Building a superpotential for the Tietz potential, one function at a time

In the continuum in three dimensions, H = −½∇² + V(r) in atomic units, with V(r) = −60/(r(1 + r)²). Bound the lowest level E with ℓ = 2 and with ℓ = 4 by factorizing H. Errors are relative to the binding energy.

Bounds are rounded outwards (lower ones down, upper ones up). Errors come from the printed numbers, unless stated otherwise; those marked "under" are worst cases, rounded up.

For ℓ = 2 and any φ(r), let A = d/dr − 3/r + φ. On reduced radial functions H = ½A†A + L, where L = V + ½(φ′ + 6φ/r − φ²), so E ≥ inf L (Barta), as A†A ≥ 0. If the solution of Au = 0 has a finite norm and energy, it gives the upper bound ⟨L⟩. Maximizing inf L is a convex problem. Of 27 candidate terms, each step adds the one that does best and can be rounded and proved in interval arithmetic, with near ties going to the shorter formula. A few of the others, picked by rank, are compared with it, using unrounded and uncertified optima. The tables give each step's bounds, L at a few radii, and the time to round and prove the lower bound. Errors are measured from the middle of the node count's interval.

1. Alone, 1/(0.5 + r) leaves an error of 12%. Using e^(−2r) instead would make it 1.4 times as large, and using 1/√r instead would make it 2.7 times as large. With φ = 12.5/(0.5 + r), L = 37.5/(r(0.5 + r)) − 84.375/(0.5 + r)² − 60/(r(1 + r)²) ≥ −118, tightest at r ≈ 0.15. Here u = r³ (0.5 + r)^(−25/2).
2. Adding r/(0.25 + r²) removes 97% of the error. That gain would be 98% as large with r e^(−4r²), 85% with e^(−5r) and under 1% with 1/r. With φ = 10.22/(0.5 + r) + 6.06r/(0.25 + r²), L = 30.66/(r(0.5 + r)) + 21.21/(0.25 + r²) − 57.3342/(0.5 + r)² − 60/(r(1 + r)²) − 61.9332r/((0.5 + r)(0.25 + r²)) − 24.4218r²/(0.25 + r²)² ≥ −105.9, tightest at r ≈ 0.10 and 0.23. Here u = r³ (0.25 + r²)^(−3.03) (0.5 + r)^(−10.22).
3. Adding a constant removes 80% of the error. That gain would be 70% as large with r e^(−4r²), 11% with r e^(−20r) and under 1% with 1/r. With φ = 3.4/(0.5 + r) + 0.88r/(0.25 + r²) + 13.363, L = 40.089/r − 89.2848845 + 10.2/(r(0.5 + r)) − 45.4342/(0.5 + r) + 3.08/(0.25 + r²) − 11.75944r/(0.25 + r²) − 7.48/(0.5 + r)² − 60/(r(1 + r)²) − 2.992r/((0.5 + r)(0.25 + r²)) − 1.2672r²/(0.25 + r²)² ≥ −105.59, tightest at r ≈ 0.12 and 0.30.
4. Adding r e^(−2r) removes 98% of the error. That gain would be 97% as large with e^(−10r). With φ = 2.99/(0.5 + r) − 0.52r/(0.25 + r²) + 14.0243 + 6.60307r e^(−2r), φ′ = −2.99/(0.5 + r)² + 2.08(1 + 2r)(2r − 1)/(1 + 4r²)² + 6.60307(1 − 2r)e^(−2r) and L ≥ −105.5114, tightest at r ≈ 0.083 and 0.30.

A validated node count gives −105.510082 < E < −105.510081.
step | lower | error | upper | error | L(0.05) | L(0.11) | L(0.18) | L(0.26) | L(0.4) | time
1 | −118 | 12% | −103.5 | 1.9% | −4 | −111 | −115 | −102 | −77 | 20 ms
2 | −105.9 | 0.37% | −105.493 | 0.016% | −102.32 | −105.85 | −105.77 | −105.75 | −100.80 | 80 ms
3 | −105.59 | 0.076% | −105.50997 | 0.00011% | −103.62 | −105.581 | −105.529 | −105.567 | −105.387 | 0.1 s
4 | −105.5114 | 0.0012% | −105.5100799 | under 2×10⁻⁶% | −105.5001 | −105.5110 | −105.5111 | −105.5108 | −105.4920 | 0.2 s

Refitting without one term multiplies the final unrounded error by 82000 (1/(0.5 + r)), 21 (r/(0.25 + r²)), 320 (a constant) and 66 (r e^(−2r)). At step 4 the dual optimum (uncertified), the lowest-energy distribution that these terms can't rule out, puts probabilities 0.12, 0.64 and 0.24 at r ≈ 0.0761, 0.163 and 0.305. Its ⟨r⟩ ≈ 0.187 and ⟨V⟩ ≈ −284 compare with the true 0.186 and −284.

For ℓ = 4, L = V + ½(φ′ + 10φ/r − φ²).

1. Alone, 1/(1 + r) leaves an error of 13%. Using e^(−0.5r) instead would make it 1.3 times as large, and using 1/√r instead would make it 2.5 times as large. With φ = 13.4/(1 + r), L = 67/(r(1 + r)) − 60/(r(1 + r)²) − 96.48/(1 + r)² ≥ −6.98, tightest at r ≈ 0.57. Here u = r⁵ (1 + r)^(−13.4).
2. Adding r/(4 + r²) removes 98% of the error. That gain would be 99% as large with r e^(−0.5r). With φ = 12.16/(1 + r) + 5.78r/(4 + r²), L = 60.8/(r(1 + r)) + 31.79/(4 + r²) − 60/(r(1 + r)²) − 80.0128/(1 + r)² − 70.2848r/((1 + r)(4 + r²)) − 22.4842r²/(4 + r²)² ≥ −6.177, tightest at r ≈ 0.43 and 0.93. Here u = r⁵ (4 + r²)^(−2.89) (1 + r)^(−12.16).
3. Adding r e^(−4r²) removes 69% of the error. That gain would be 54% as large with a constant. With φ = 12.055/(1 + r) + 6.034r/(4 + r²) + 0.201r e^(−4r²), φ′ = −12.055/(1 + r)² − 6.034(2 + r)(r − 2)/(4 + r²)² + 0.201(1 − 8r²)e^(−4r²) and L ≥ −6.1638, tightest at r ≈ 0.90.

A validated node count gives −6.157879 < E < −6.157878.
step | lower | error | upper | error | L(0.2) | L(0.45) | L(0.66) | L(0.94) | L(2) | time
1 | −6.98 | 13% | −6.063 | 1.5% | 3.83 | −6.62 | −6.85 | −5.85 | −2.89 | 20 ms
2 | −6.177 | 0.31% | −6.15759 | 0.0047% | −5.650 | −6.176 | −6.163 | −6.176 | −5.379 | 90 ms
3 | −6.1638 | 0.096% | −6.15768 | 0.0032% | −6.1186 | −6.1621 | −6.1636 | −6.1635 | −5.459 | 0.1 s

At step 3 the dual optimum (uncertified), the lowest-energy distribution that these terms can't rule out, puts probabilities 0.132, 0.468 and 0.400 at r ≈ 0.316, 0.604 and 0.899. Its ⟨r⟩ ≈ 0.684 and ⟨V⟩ ≈ −39.9 compare with the true 0.694 and −40.0.

These factorizations alone put the excitation energy between 99.3462 and 99.3538.